A Landau-level droplet of eight spin-polarized fermions at L = 66 with inverse-square repulsion: bounds from smaller clusters

Eight spin-polarized fermions in the plane are restricted to one Landau level, with orbitals of angular momentum 0, 1, 2, … and total angular momentum L = 66, which leaves 7,564 states. A pair of relative angular momentum m (odd) has the energy V_m = 1/m, which is 1/r² in the lowest level, scaled. Bound the least interaction energy E.

Bounds are rounded outwards (lower ones down, upper ones up), the certificate's constant down, and the first term of each S(x) up. Gaps come from the printed numbers.

The energy is Σ V_m n_m, where n_m ≥ 0 is the mean number of pairs with that m, so conditions on the n_m bound it from below. The m of the 28 pairs sum to 8/2 times the part of L that isn't in the centre of mass, so Σ m n_m ≤ 8·66/2 = 264, a mean m ≤ 66/7. The optimum, on the convex hull of V_m, is n₉ = 22 and n₁₁ = 6, with V₉ = 1/9 and V₁₁ = 1/11, so E ≥ 22·(1/9) + 6·(1/11) → 2.98.

The guiding-centre structure factor at wave number √x is a mean square. Averaged over directions, that says S(x) = 4 exp(x/2) + Σ n_m L_m(x) ≥ 0, with Laguerre's L_m. With the first term rounded up, that optimum has S(0.4) ≈ 4.89 + 22·(−0.492) + 6·(−0.445) ≈ −8.6. Imposing it at 19 points up to x = 5 gives 4.66, at n₃ ≈ 5.02, n₅ ≈ 11.20, n₁₃ ≈ 5.96, n₁₉ ≈ 3.33 and n₂₁ ≈ 2.48 (rounded afterwards). The rounded certificate is V_m ≥ 0.4307 − 0.0193 m + 0.368 L_m(0.4) + 0.0215 L_m(1) + 0.0495 L_m(1.2) for m = 1, 3, …, 65, so E ≥ 28·0.4307 − 0.0193·264 − 0.368·4.89 − 0.0215·6.6 − 0.0495·7.29 ≥ 4.66.

Clusters give another bound. Let e_k(M) be the least energy of k particles with angular momentum M. Any k of the eight have the same energy per pair as the whole, and a mean internal M ≤ 66(k − 1)/7, so the lower convex hull of e_k over all M ≤ 66 bounds that energy. Only M near the mean are listed, but the hull also takes in the others, bounded by diagonalization or by the hull for k − 1.
k = 3, mean M ≤ 132/7: for M = 14 to 23, e₃ ≥ 0.5452, 0.4305, 0.4305, 0.4269, 0.3541, 0.3541, 0.3525, 0.3007, 0.3007, 0.2997. The hull rests on M = 18 and 21, so E ≥ (28/3)·[(5/7)·0.3541 + (2/7)·0.3007] ≥ 3.16.
k = 4, mean M ≤ 198/7: for M = 24 to 33, e₄ ≥ 1.0003, 0.9858, 0.8515, 0.8515, 0.836, 0.8281, 0.7266, 0.7266, 0.7149, 0.7078. The hull rests on M = 26 and 30, so E ≥ (28/6)·[(3/7)·0.8515 + (4/7)·0.7266] ≥ 3.64.

From above, the best single configuration, in the orbitals 1, 2, 8, 9, 10, 11, 12, 13, has n₁, n₃, …, n₁₅ ≈ 3.00, 5.28, 2.58, 3.03, 3.36, 2.44, 1.37, 1.22 and, from all its unrounded n_m, E ≤ 6.79. Diagonalization gives 1.31, 6.48, 4.05, 2.59, 2.40, 2.32, 1.99, 1.68 and E ≤ 5.66.
bound | largest matrix | E ≥ | gap/5.66 | time
pairs | 1 | 2.98 | 47% | –
pairs and S(x) | 1 | 4.66 | 18% | 50 ms
k = 3 | 44 | 3.16 | 44% | 10 ms
k = 4 | 378 | 3.64 | 36% | 0.1 s

For L = 63 to 68, the best of these methods, rerun at each L, put E in [4.89, 5.88], [4.82, 5.88], [4.74, 5.85], [4.66, 5.66], [4.58, 5.66], [4.51, 5.54].